The order of the low levels of LiHe₂H⁶⁺ (line with spacings R, 2R/3 and R, R = 1.25 bohr)

Two electrons move in the continuum around fixed nuclei: Li, He(1), H and He(2) lie on a line in that order, with spacings R, 2R/3 and R, where R = 1.25. In atomic units Ĥ = h₁ + h₂ + 1/r₁₂, with h = −∇²/2 − 3/r_Li − 2/r_He(1) − 1/r_H − 2/r_He(2). Energies omit the nuclear repulsion, 2/0.8333 + 2/1.25 + 6/1.25 + 3/2.0833 + 4/2.0833 + 6/3.3333 ≈ 13.960. The point group is C∞v, of whose rotations about the z axis only multiples of 45° are used to sort the states. Levels are numbered 1¹Σ⁺, 2¹Σ⁺, … in each sector. How much of their order can be proved?

Bounds are rounded outwards (lower ones down, upper ones up). Gaps come from the printed numbers.

The states of h below −1.95 are counted by the eigenvalues above 1 of its Birman–Schwinger kernel. Expanding that in 1540 Sturmians, with a bound on the rest, shows that eigenvalue number 18 is at most 0.968, so there are only 17: 7×σ + 4×π + δ. Gaussian orbitals |i⟩ approximate those, and 5×σ + 3×π + δ more allow for correlation. Bounds on their residuals prove h ≥ Σ eᵢ|i⟩⟨i| − 1.95(1 − P), where P projects on all 30. These are the main ones used below, with their radius about the centre of charge, their mean inverse distance from each kind of centre (which shows where they sit) and their e:

orbital | √⟨r²⟩ | ⟨1/r_Li⟩ | ⟨1/r_He(1)⟩ | ⟨1/r_H⟩ | ⟨1/r_He(2)⟩ | e
1σ | 1.34 | 2.62 | 1.09 | 0.59 | 0.33 | −7.366
2σ | 0.966 | 1.15 | 1.91 | 1.26 | 0.53 | −6.112
3σ | 1.77 | 0.45 | 0.75 | 0.99 | 1.75 | −4.787
1π | 1.47 | 0.76 | 0.88 | 0.69 | 0.41 | −3.736
4σ | 1.6 | 0.69 | 0.93 | 1.18 | 1.06 | −3.483

Without repulsion a configuration has its bare energy, the sum of its e. A state with an electron outside P is only known to lie above −7.366 − 1.95 = −9.316, a ceiling on every bound from these orbitals. Bazley's projection restores part of the repulsion: by Cauchy–Schwarz, 1/r₁₂ is at least the operator that is (Q r₁₂ Q)⁻¹ on a set Q of configurations and 0 elsewhere, so that replacement lowers every level. Here Q holds all 900 products, and the true Ĥ in the same space gives upper bounds (20 s). Each gap is relative to the level's distance below the one-electron ion at −7.362.

level | leading configuration (uncertified) | its bare energy | lower | upper | gap
1¹Σ⁺ | (1σ)² 85% | −7.366 − 7.366 = −14.732 | −13.450 | −13.374 | 1.3%
1³Σ⁺ | 1σ 2σ 98% | −7.366 − 6.112 = −13.478 | −12.791 | −12.776 | 0.28%
2¹Σ⁺ | 1σ 2σ 72% | −7.366 − 6.112 = −13.478 | −12.367 | −12.264 | 2.1%
2³Σ⁺ | 1σ 3σ 97% | −7.366 − 4.787 = −12.153 | −11.736 | −11.725 | 0.25%
3¹Σ⁺ | 1σ 3σ 83% | −7.366 − 4.787 = −12.153 | −11.660 | −11.615 | 1.1%
4¹Σ⁺ | (2σ)² 91% | −6.112 − 6.112 = −12.224 | −11.159 | −11.086 | 2.0%
1³Π | 1σ 1π 95% | −7.366 − 3.736 = −11.102 | −10.445 | −10.431 | 0.46%
1¹Π | 1σ 1π 90% | −7.366 − 3.736 = −11.102 | −10.391 | −10.367 | 0.80%
3³Σ⁺ | 2σ 3σ 97% | −6.112 − 4.787 = −10.899 | −10.358 | −10.346 | 0.40%
4³Σ⁺ | 1σ 4σ 95% | −7.366 − 3.483 = −10.849 | −10.278 | −10.254 | 0.83%
5¹Σ⁺ | 2σ 3σ 83% | −6.112 − 4.787 = −10.899 | −10.222 | −10.183 | 1.4%

The same calculation puts every other level at −10.180 or above, so exactly 5·1 + 1·2 + 4·3 + 1·6 = 25 states lie lower, counting each level's spin and spatial degeneracy. The proved order is 1¹Σ⁺ < 1³Σ⁺ < 2¹Σ⁺ < 2³Σ⁺ < 3¹Σ⁺ < 4¹Σ⁺ < 1³Π < 1¹Π < 3³Σ⁺ < 4³Σ⁺ < 5¹Σ⁺. Repulsion puts 3¹Σ⁺ below 4¹Σ⁺, although 1σ 3σ starts 0.071 above (2σ)².

Separate Temple–Lehmann bounds with correlated Gaussians narrow 1¹Σ⁺ to [−13.380019, −13.379781], 1³Σ⁺ to [−12.777819, −12.777534], 2¹Σ⁺ to [−12.2742, −12.2721], 3¹Σ⁺ to [−11.6239, −11.6194], 4¹Σ⁺ to [−11.1020, −11.0932] and 1³Π to [−10.43434, −10.43253].

Where one configuration makes up at least half of both a triplet and a singlet of the same symmetry, the best of these enclosures test Hund's rule. The means are those of the pure configuration in each spin:

configuration | levels | ⟨r₁₂⟩ | ⟨1/r₁₂⟩ | singlet − triplet | lower level
1σ 2σ | 1³Σ⁺, 2¹Σ⁺ | 1.58, 1.20 | 0.719, 1.26 | [0.503334, 0.505719] | triplet
1σ 3σ | 2³Σ⁺, 3¹Σ⁺ | 2.72, 2.70 | 0.431, 0.497 | [0.1011, 0.1166] | triplet
1σ 1π | 1³Π, 1¹Π | 1.65, 1.54 | 0.714, 0.836 | [0.04153, 0.06734] | triplet
2σ 3σ | 3³Σ⁺, 5¹Σ⁺ | 2.09, 1.82 | 0.565, 0.769 | [0.124, 0.175] | triplet